Charge transfer with four strictly correlated electrons on 8 sites of a triangular lattice

A finite lattice model has four electrons, at most one per site. Along two unit vectors at 60°, the sites are A (2,0), B (0,1), C (1,1), D (0,2), E (4,0), F (5,0), G (4,1), H (5,1):

     A   E F
  B C     G H
   D

The gate-screened pair energy 200(1/r − 1/√(r² + 4)) is rounded to w = 111, 40, 29, 15, 11, 8, 7, 5, 4, 4, 3 at squared distances r² = 1, 3, 4, 7, 9, 12, 13, 16, 19, 21, 25. For 0 ≤ x ≤ 0.8 the mean occupations are ρ = A 0.2 + x, B 0.5, C 0.5, D 0.9 − x, E 1 − x, F 0.4, G 0.4, H 0.1 + x. A plan is a mixture of configurations (lists of occupied sites) with these means, and V(x) is the least mean repulsion of any plan.

The pair energies are
   B   C   D  E   F   G   H
A 40 111  29 29  11  15   7
B    111 111  7   4   5   3
C        111 15   7  11   5
D             8   4   7   4
E               111 111  40
F                   111 111
G                       111

Lower bounds. For a potential u on the sites, let c be the least of repulsion minus summed u over the 70 configurations. Averaging over a plan gives V(x) ≥ c + Σ u_i ρ_i(x), a line of slope u_A + u_H − u_D − u_E. Each u below is optimal at the stated x, and a configuration that attains c is in brackets.
1. At x = 0, u = (57, 107, 121, 110, 100, 75, 82, 0) has c = 224 − 374 = −150 (ABDE) and Σuρ = 387.2 − 153x, so V ≥ 237.2 − 153x.
2. At x = 0.8, u = (95, 71, 150, 62, 0, 47, 55, 42) has c = 126 − 208 = −82 (ABEH) and Σuρ = 230.3 + 75x, so V ≥ 148.3 + 75x.
3. Lines 1 and 2 cross at x ≈ 0.39, where u = (120, 101, 175, 92, 93, 74, 79, 0) has c = 199 − 387 = −188 (ABDF) and Σuρ = 399 − 65x, so V ≥ 211 − 65x.
4. Lines 1 and 3 cross at x ≈ 0.30, where u = (48, 101, 113, 102, 93, 74, 79, 0) has c = 199 − 325 = −126 (ABDF) and Σuρ = 362.6 − 147x, so V ≥ 236.6 − 147x.
5. Lines 2 and 3 cross at x ≈ 0.45, where u = (120, 95, 175, 86, 87, 68, 79, 0) has c = 293 − 469 = −176 (ABCG) and Σuρ = 382.2 − 53x, so V ≥ 206.2 − 53x.
6. Lines 3 and 4 cross at x ≈ 0.31, where u = (110, 101, 175, 102, 93, 74, 79, 0) has c = 199 − 387 = −188 (ABDF) and Σuρ = 406 − 85x, so V ≥ 218 − 85x.
7. Lines 2 and 5 cross at x ≈ 0.45, where u = (95, 70, 150, 61, 0, 43, 54, 37) has c = 293 − 369 = −76 (ABCG) and Σuρ = 226.4 + 71x, so V ≥ 150.4 + 71x.
8. Lines 2 and 7 cross at x ≈ 0.53, where u = (95, 70, 150, 61, 0, 46, 54, 40) has c = 126 − 205 = −79 (ABEH) and Σuρ = 227.9 + 74x, so V ≥ 148.9 + 74x.

Upper bounds. At both ends, and wherever the highest line changes, a plan attains it:
x = 0: 0.4 CDEF + 0.3 BDEG + 0.1 ABDE + 0.1 ADEH + 0.1 BCEG costs 0.4·256 + 0.3·249 + 0.1·224 + 0.1·117 + 0.1·260 = 237.2.
Lines 1 and 4, x = 0.6/6 = 0.1: 0.3 CDEF + 0.2 ADEH + 0.2 BCEG + 0.2 BDEG + 0.1 ABDF costs 0.3·256 + 0.2·117 + 0.2·260 + 0.2·249 + 0.1·199 = 221.9.
Lines 4 and 6, x = 18.6/62 = 0.3: 0.2 ADEH + 0.2 ADFG + 0.2 BCEG + 0.2 BCEH + 0.1 ABDF + 0.1 CDEF costs 0.2·117 + 0.2·177 + 0.2·260 + 0.2·181 + 0.1·199 + 0.1·256 = 192.5.
Lines 6 and 3, x = 7/20 = 0.35: 0.25 ADFG + 0.25 BCEH + 0.2 ADEH + 0.15 BCEG + 0.05 ABDF + 0.05 ACDF + 0.05 BCEF costs 0.25·177 + 0.25·181 + 0.2·117 + 0.15·260 + 0.05·199 + 0.05·273 + 0.05·255 = 188.25.
Lines 3 and 5, x = 4.8/12 = 0.4: 0.3 ADFG + 0.3 BCEH + 0.1 ABEH + 0.1 ACDF + 0.1 ADEH + 0.1 BCEG costs 0.3·177 + 0.3·181 + 0.1·126 + 0.1·273 + 0.1·117 + 0.1·260 = 185.
Lines 5 and 7, x = 55.8/124 = 0.45: 0.35 BCEH + 0.3 ADFG + 0.1 ABEH + 0.1 ADEH + 0.05 ABCG + 0.05 ACDF + 0.05 ACFG costs 0.35·181 + 0.3·177 + 0.1·126 + 0.1·117 + 0.05·293 + 0.05·273 + 0.05·266 = 182.35.
Lines 7 and 8, x = 1.5/3 = 0.5: 0.3 ADFG + 0.3 BCEH + 0.2 ABEH + 0.1 ACDH + 0.1 ACFG costs 0.3·177 + 0.3·181 + 0.2·126 + 0.1·267 + 0.1·266 = 185.9.
Lines 8 and 2, x = 0.6: 0.2 ABEH + 0.2 ADFG + 0.2 BCEH + 0.1 ABFG + 0.1 ACDH + 0.1 ACFH + 0.1 ACGH costs 0.2·126 + 0.2·177 + 0.2·181 + 0.1·186 + 0.1·267 + 0.1·252 + 0.1·260 = 193.3.
x = 0.8: 0.3 ACFH + 0.2 ABEH + 0.2 ABGH + 0.1 ABFG + 0.1 ACDH + 0.1 ACGH costs 0.3·252 + 0.2·126 + 0.2·181 + 0.1·186 + 0.1·267 + 0.1·260 = 208.3.
Mixing neighbouring plans attains it in between, so V is exact throughout. Its greatest sag below its end-to-end chord is 38.59, and relative to that the largest gap was 21% with 2 lines, 3.1% with 3, 2.0% with 4 or 5, 0.75% with 6 and 0.19% with 7.

At a kink two potentials are optimal, so their difference stops a combination of counts n from fluctuating:
x | slope | in every optimal plan
0.1 | −153 → −147 | 8n(H) + 7n(F) + 5n(G) + 2n(B) + n(E) − n(A) = 8, and also n(FGH) = 1
0.3 | −147 → −85 | n(AC) = 1
0.35 | −85 → −65 | n(A) − n(D) = 0
0.4 | −65 → −53 | n(ACGH) = 2
0.45 | −53 → 71 | n(H) − n(E) = 0
0.5 | 71 → 74 | n(FH) = 1
0.6 | 74 → 75 | n(H) − n(ACE) = −1
For any bias b between −53 and 71, V(x) − bx is least at x = 0.45.